A particle in a polyiamond of 14 triangles

·· ▼A ▲B ▼C ▲D ·· ··
▼E ▲F ▼G ▲H ▼I ▲J ▼K
·· ▼L ·· ▼M ·· ▼N ··

These equilateral triangles of side 1 are joined along their common edges. Bound the lowest eigenvalue λ₁ of the continuum −∇² with hard walls. How much must be known about the higher levels?

Bounds are rounded outwards (lower ones down, upper ones up), and the tabulated levels μ are rounded down and Ritz values up. Gaps come from the printed bounds.

The area is 7√3/2, so Faber–Krahn gives λ₁ ≥ 2.997. Along the three lattice directions, chord lengths ℓ are at most (4, 3, 3) in G; (4, 3, 2) in F, H, I and J; (3, 3, 2) in B and C. Each chord costs at least π²/ℓ², |∇ψ|² is 2/3 of the three squared derivatives' sum, and no triangle, listed or not, has a smaller Σ1/ℓ² than the first, so λ₁ ≥ (2π²/3)(1/16 + 1/9 + 1/9) ≥ 1.873.

Crouzeix–Raviart functions are linear on each triangle and match only at edge midpoints. Their lowest level μ obeys μu = 16u − 4s, where s sums u over the other edges of an edge's two triangles. By Collatz–Wielandt, the largest s/u for any positive u on the 14 inner edges bounds μ from below:

edge | u | s | s/u ≤
AB | 31 | 37 + 62 = 99 | 3.194
BC | 37 | 31 + 62 + 25 = 118 | 3.190
BG | 62 | 31 + 37 + 59 + 71 = 198 | 3.194
CD | 25 | 37 + 42 = 79 | 3.160
DI | 42 | 25 + 63 + 46 = 134 | 3.191
EF | 27 | 59 + 27 = 86 | 3.186
FG | 59 | 62 + 27 + 27 + 71 = 187 | 3.170
FL | 27 | 27 + 59 = 86 | 3.186
GH | 71 | 62 + 59 + 63 + 42 = 226 | 3.184
HI | 63 | 42 + 71 + 42 + 46 = 201 | 3.191
HM | 42 | 71 + 63 = 134 | 3.191
IJ | 46 | 42 + 63 + 21 + 21 = 147 | 3.196
JK | 21 | 46 + 21 = 67 | 3.191
JN | 21 | 46 + 21 = 67 | 3.191

So μ ≥ 16 − 4×147/46 = 74/23, from IJ. Liu's bound 1/λ₁ ≤ 1/μ + (0.1893h)² allows for what such functions miss on triangles of side h. With h = 1 it gives λ₁ ≥ 2.884. From above, take a continuous piecewise linear ψ with these values on the lattice with h = 1/2, where dots lie on the wall:

     ·   ·   ·   ·   ·
       ·   5  10   9   ·
 ·   ·   ·  12  16  10   ·   ·   ·
   ·   2   7  13  12   6   2   ·
     ·   2   ·   6   ·   2   ·
       ·   ·   ·   ·   ·   ·
         ·       ·       ·

With Σψ² = 1156 and Σψψ′ = 2415 over neighbouring pairs, λ₁ ≤ 32(3468 − 2415)/(3468 + 2415) ≤ 5.728. On finer meshes, the same two methods give:

h | edges | μ | lower | upper | gap/upper | time
1/2 | 70 | 4.138 | 3.990 | 5.719 | 30% | 8 ms
1/4 | 308 | 4.503 | 4.458 | 5.080 | 12% | 10 ms
1/8 | 1288 | 4.6511 | 4.639 | 4.876 | 4.9% | 30 ms
1/16 | 5264 | 4.7117 | 4.708 | 4.804 | 2.0% | 0.2 s (also bounding λ₂ to λ₅)

The finest mesh also proves λ₂ ≥ ρ = 9.52. For a normalized trial state u of energy Λ < ρ and a field σ with div σ = −Λu, let η² = ∫|σ − ∇u|². Lehmann–Goerisch gives 1/λ₁ ≤ 1/Λ + ρη²/(Λ²(ρ − Λ)).

degree | triangles | η² | lower | upper Λ | gap/upper | time
2 | 56 | 0.173 | 4.54 | 4.88 | 7.0% | 10 ms
4 | 56 | 0.045 | 4.694 | 4.7833 | 1.9% | 10 ms
2 | 136, graded | 0.0271 | 4.725 | 4.7797 | 1.1% | 20 ms
4 | 216, graded | 0.000213 | 4.75526 | 4.75569 | 0.0090% | 40 ms

Keep degree 4 without grading, whose lowest Ritz values are 4.784, 9.689, 11.96 and 14.45. With n states, ρ must bound level n + 1 and exceed the n-th of these.

n | source of ρ | ρ | λ₁ ≥ | gap/4.784
1 | two equal discs (Krahn–Szegő) | 5.99 | 4.57 | 4.5%
1 | h = 1/2 | 7.56 | 4.66 | 2.6%
1 | h = 1/4 | 8.86 | 4.687 | 2.0%
1 | h = 1/16 | 9.52 | 4.694 | 1.9%
2 | h = 1/16 | 11.8 | 4.708 | 1.6%
4 | h = 1/16 | 16.7 | 4.720 | 1.3%